Exactly solvable pieces for the mixed-spin (1/2, 1) Heisenberg model on the trellis lattice with centred squares, J = (1, 1/2, 1, 1/4)

Spins 1/2 (A sites) and 1 (B sites) sit on the infinite trellis lattice with centred squares. Its 2D cell has three sites (A1, A2, B), and A1(1,0) is A1 shifted by (1,0) cells. Each cell's nine bonds form four symmetry classes:
class 1, J₁ = 1: A1–A1(1,0), A2–A2(1,0) (making chains)
class 2, J₂ = 1/2: A1–A2(0,−1), A1–A2(1,−1) (making chains)
class 3, J₃ = 1: A1–A2 (making dimers)
class 4, J₄ = 1/4: A1–B, A1–B(1,0), A2–B, A2–B(1,0) (spokes, making one-dimensional strands)
H = Σ J Sᵢ·Sⱼ counts each bond once, with ħ = 1. Bound the ground-state energy per site, e.

Decimal bounds are rounded outwards (lower ones down, upper ones up). Gaps and percentages come from the printed numbers.

Let cₖ be the mean of ⟨S·S⟩ over class k. The classes have 2/3, 2/3, 1/3 and 4/3 bonds per site, so e = (2/3)c₁ + (1/3)c₂ + (1/3)c₃ + (1/3)c₄. An operator inequality on a small piece, averaged over its symmetry copies, constrains c₁, c₂, c₃ and c₄ in any state. Minimizing e under such constraints gives a lower bound. A piece's sites are numbered as listed, and a sum of spins shares its letter with its quantum number.

Single bonds allow −3/4 ≤ c₁, c₂, c₃ ≤ 1/4 for spins 1/2 and 1/2 and −1 ≤ c₄ ≤ 1/2 for spins 1/2 and 1, so e ≥ −4/3, with the optimum c = (−3/4, −3/4, −3/4, −1).

Stars.
(a) On the five-arm star {A1, A2, A1(1,0), A1(−1,0), B, B(1,0)}, K = S₂+…+S₆ and T = S₁+K give S₁·K = (1/2)T(T+1) − (1/2)K(K+1) − 3/8, with minimum −9/4 at (K, T) = (7/2, 3) (next −7/4 at (5/2, 2), then −5/4 at (3/2, 1)). Its bonds 1–3, 1–4 (class 1), 1–2 (class 3) and 1–5, 1–6 (class 4) give 2c₁ + c₃ + 2c₄ ≥ −9/4, which the last optimum's −17/4 violates.
(b) On the five-arm star {A1, A2, A1(1,0), A1(−1,0), A2(0,−1), A2(1,−1)}, K = S₂+…+S₆ and T = S₁+K give S₁·K = (1/2)T(T+1) − (1/2)K(K+1) − 3/8, with minimum −7/4 at (K, T) = (5/2, 2) (next −5/4 at (3/2, 1), then −3/4 at (1/2, 0)). Its bonds 1–3, 1–4 (class 1), 1–5, 1–6 (class 2) and 1–2 (class 3) give 2c₁ + 2c₂ + c₃ ≥ −7/4, which the last optimum's −15/4 violates.
By (a) and (b), e = (1/6)(2c₁ + c₃ + 2c₄) + (1/6)(2c₁ + 2c₂ + c₃) ≥ −3/8 − 7/24 = −2/3, now at c = (−1/4, −1/4, −3/4, −1/2).

Simplices gain nothing, as c = (−1/4, −1/4, −3/4, −1/2) still satisfies all 3 inequalities kept for these pieces, which aren't listed here.

Complete multipartite pieces.
(c) On the braced square {A1, B, A2, A1(−1,0)}, K = S₃+S₄ and T = S₁+S₂+K give S₁·S₂ + S₁·K + S₂·K = (1/2)T(T+1) − (1/2)K(K+1) − 11/8, with minimum −2 at (K, T) = (1, 1/2) (next −1 at (0, 1/2), then −1/2 at (1, 3/2)). Its bonds 1–4 (class 1), 1–3 (class 3) and 1–2, 2–3, 2–4 (class 4) give c₁ + c₃ + 3c₄ ≥ −2, which the last optimum's −5/2 violates.
The new optimum also rests on pieces of an earlier kind.
(d) On the three-arm star {A1, A2, A1(1,0), A1(−1,0)}, K = S₂+S₃+S₄ and T = S₁+K give S₁·K = (1/2)T(T+1) − (1/2)K(K+1) − 3/8, with minimum −5/4 at (K, T) = (3/2, 1) (next −3/4 at (1/2, 0), then 1/4 at (1/2, 1)). Its bonds 1–3, 1–4 (class 1) and 1–2 (class 3) give 2c₁ + c₃ ≥ −5/4, which the last optimum's −5/4 just meets.
(e) On the four-arm star {A1, A2, A1(1,0), A1(−1,0), A2(0,−1)}, K = S₂+S₃+S₄+S₅ and T = S₁+K give S₁·K = (1/2)T(T+1) − (1/2)K(K+1) − 3/8, with minimum −3/2 at (K, T) = (2, 3/2) (next −1 at (1, 1/2), then 0 at (0, 1/2)). Its bonds 1–3, 1–4 (class 1), 1–5 (class 2) and 1–2 (class 3) give 2c₁ + c₂ + c₃ ≥ −3/2, which the last optimum's −3/2 just meets.
(f) On the triangle {A1, A1(−1,0), A2(0,−1)}, T = S₁+S₂+S₃ gives S₁·S₂ + S₁·S₃ + S₂·S₃ = (1/2)T(T+1) − 9/8, with minimum −3/4 at T = 1/2 (next 3/4 at 3/2). Its bonds 1–2 (class 1) and 1–3, 2–3 (class 2) give c₁ + 2c₂ ≥ −3/4, which the last optimum's −3/4 just meets.
By (d), (e), (f) and (c), e = (1/9)(2c₁ + c₃) + (1/9)(2c₁ + c₂ + c₃) + (1/9)(c₁ + 2c₂) + (1/9)(c₁ + c₃ + 3c₄) ≥ −5/36 − 1/6 − 1/12 − 2/9 = −11/18, now at c = (−1/4, −1/4, −3/4, −1/3).

Pieces with weighted inner bonds.
(g) On the 5-site piece {A1, A1(1,0), B, A2, A1(−1,0)}, K = S₄+S₅, L = S₃+K, M = S₂+L and T = S₁+M give 4S₁·M + S₃·K = 2T(T+1) − 2M(M+1) + (1/2)L(L+1) − (1/2)K(K+1) − 5/2, with minimum −6 at (K, L, M, T) = (1, 1, 3/2, 1) and (1, 2, 5/2, 2) (next −5 at (0, 1, 3/2, 1) and (1, 0, 1/2, 0)). Its bonds 1–2, 1–5 (class 1), 1–4 (class 3) and 1–3, 3–4, 3–5 (class 4), counted with their weights, give 8c₁ + 4c₃ + 6c₄ ≥ −6, which the last optimum's −7 violates.
(h) On the 6-site piece {A1, A2, A1(1,0), A2(1,−1), A1(−1,0), A2(0,−1)}, K = S₃+S₄, L = S₅+S₆, M = S₂+K+L and T = S₁+M give 2S₁·M + S₅·S₆ + S₃·S₄ = T(T+1) − M(M+1) + (1/2)L(L+1) + (1/2)K(K+1) − 9/4, with minimum −3 at (K, L, M, T) = (0, 0, 1/2, 0), (0, 1, 3/2, 1) and (1, 1, 5/2, 2) (next −2 at (0, 1, 1/2, 0) and (1, 1, 3/2, 1)), up to swapping like groups of sites. Its bonds 1–3, 1–5 (class 1), 1–4, 1–6, 3–4, 5–6 (class 2) and 1–2 (class 3), counted with their weights, give 4c₁ + 6c₂ + 2c₃ ≥ −3, which the last optimum's −4 violates.
By (g) and (h), e = (1/18)(8c₁ + 4c₃ + 6c₄) + (1/18)(4c₁ + 6c₂ + 2c₃) ≥ −1/3 − 1/6 = −1/2, now at c = (−5/12, −1/12, −5/12, −1/6).

Trial states give upper bounds.
Point the spins in a plane, with A1 at 0°, A2 at 165°, B at 180°, and turn them by 165° and 60° per cell along the two axes. Then c₁ = (1/4)cos 165°, c₂ = (1/8)cos 90° + (1/8)cos 105°, c₃ = (1/4)cos 165° and c₄ = (1/4)cos 15° + (1/4)cos 180°, so e ≤ −0.2551.
Put A2 down and A1 and B up, reversing with each step along the first axis. Then 2 of 2, 1 of 2, 1 of 1 and 2 of 4 bonds are antiparallel, so c = (−1/4, 0, −1/4, 0) and e ≤ −1/4 = −0.25.
On each antiparallel bond of class 1 or 3, with i up and j down, now apply exp(−2iθ SˣᵢSʸⱼ), and write s = sin θ, u = cos θ. These gates commute, and a partner of spin S shortens a site's mean spin by u^(2S). Summing 2S over a site's partners gives m = 3 (A1, A2) and 0 (B). With g = uᵐ⁻¹, a gated bond's ⟨S·S⟩ is multiplied by gᵢgⱼ + s(gᵢ + gⱼ), and any other's by u^(2S) for each partner that its ends don't share:
  c₁ = −(1/4)u⁴ − (1/2)su²
  c₂ = 0
  c₃ = −(1/4)u⁴ − (1/2)su²
  c₄ = 0
At s = 0.36, c ≈ (−0.34607, 0, −0.34607, 0) and e ≤ −0.3460.
Or isolate the square {A1, A2(1,0), A2, A1(1,0)}, repeated by (2,0) and (1,−1), and leave the other two spins unpolarized. Rotation-averaged ground states make all other bonds vanish. On {A1, A2(1,0), A2, A1(1,0)}, K = S₁+S₂, L = S₃+S₄ and T = K+L give K·L = (1/2)T(T+1) − (1/2)L(L+1) − (1/2)K(K+1), with minimum −2 at (K, L, T) = (1, 1, 0). So e ≤ (−2)/6 = −1/3 < −0.3333.

Each row keeps the pieces above it, except in the last column. Gaps run from the exact fractions above to the −0.3460 of the gated state, relative to its magnitude.
pieces added | inequalities kept for these pieces (the strongest for each left side) | e ≥ | gap | e ≥ from these and single bonds
single bonds | 8 | −1.3334 | 285% | −1.3334
stars | 36 | −0.6667 | 93% | −0.6667
simplices | 3 | −0.6667 | 93% | −0.9167
complete multipartite pieces | 7 | −0.6112 | 77% | −0.7778
pieces with weighted inner bonds | 148 | −0.5000 | 45% | −0.5000
The last column also rests on:
  c₁ + 2c₄ ≥ −7/4, from equal weights on the triangle {A1, A1(−1,0), B}
  2c₁ + 2c₃ ≥ −2, from equal weights on the square {A1, A2(1,0), A2, A1(1,0)} (opposite corners first)
  2c₁ + 2c₂ ≥ −2, from equal weights on the square {A1, A2(0,−1), A1(−1,0), A2(1,−1)} (opposite corners first)
  for simplices, e = (1/3)c₁ + (1/3)c₃ + (1/6)(c₁ + 2c₂) + (1/6)(c₁ + 2c₄) ≥ −1/4 − 1/4 − 1/8 − 7/24 = −11/12
  for complete multipartite pieces, e = (1/9)(2c₁ + 2c₃) + (1/6)(2c₁ + 2c₂) + (1/9)(c₁ + c₃ + 3c₄) ≥ −2/9 − 1/3 − 2/9 = −7/9
Of the inequalities kept in all rows together, 183 aren't printed above, as no bound in the table needs them.

So −0.5000 ≤ e ≤ −0.3460. The gated state leaves slack 1.8472 in (g) and 0.9236 in (h). Multiplied by 1/18 and 1/18, that is 67% and 33% of the gap of 0.1540. With e ≤ −0.3460, single bonds and the lettered inequalities force c₂ ≥ −0.500; −0.704 ≤ c₄ ≤ 0.296.

Varying J₃ alone also uses:
  2c₁ ≥ −1, from equal weights on the two-arm star {A1, A1(1,0), A1(−1,0)}
  5c₁ + 4c₂ + 4c₄ ≥ −15/4, from weights 5 (3–4) and 2 (1–3, 1–4, 2–3, 2–4) on the braced square {A2(1,−1), B(1,0), A1, A1(1,0)}
  5c₁ + 4c₂ ≥ −11/4, from weights 2 (1–2, 1–3, 1–4, 1–5) and 1 (4–5) on the 5-site piece {A1, A1(1,0), A1(−1,0), A2(0,−1), A2(1,−1)}
  4c₁ + 6c₂ ≥ −5/2, from weights 2 (1–2, 1–3, 1–4, 1–5) and 1 (2–3, 4–5) on the bow tie {A1, A1(1,0), A2(1,−1), A1(−1,0), A2(0,−1)}
  4c₁ + 4c₃ + 4c₄ ≥ −4, from weights 2 (2–4, 2–5, 3–4, 3–5) and 1 (1–2, 1–3, 1–4, 1–5) on the square pyramid {B, A1, A2(−1,0), A2, A1(−1,0)}
The bound is then a broken line:
J₃ | optimal c | e ≥
0 to 3/8 | (−1/2, −1/16, −1/8, −1/4) | −7/16 − (1/24)J₃
3/8 to 2/3 | (−13/28, −3/28, −11/56, −1/4) | −3/7 − (11/168)J₃
2/3 to 1 | (−13/28, −3/28, −1/4, −3/14) | −5/12 − (1/12)J₃
1 to 3/2 | (−5/12, −1/12, −5/12, −1/6) | −13/36 − (5/36)J₃
3/2 to 2 | (−1/4, −1/12, −3/4, 0) | −7/36 − (1/4)J₃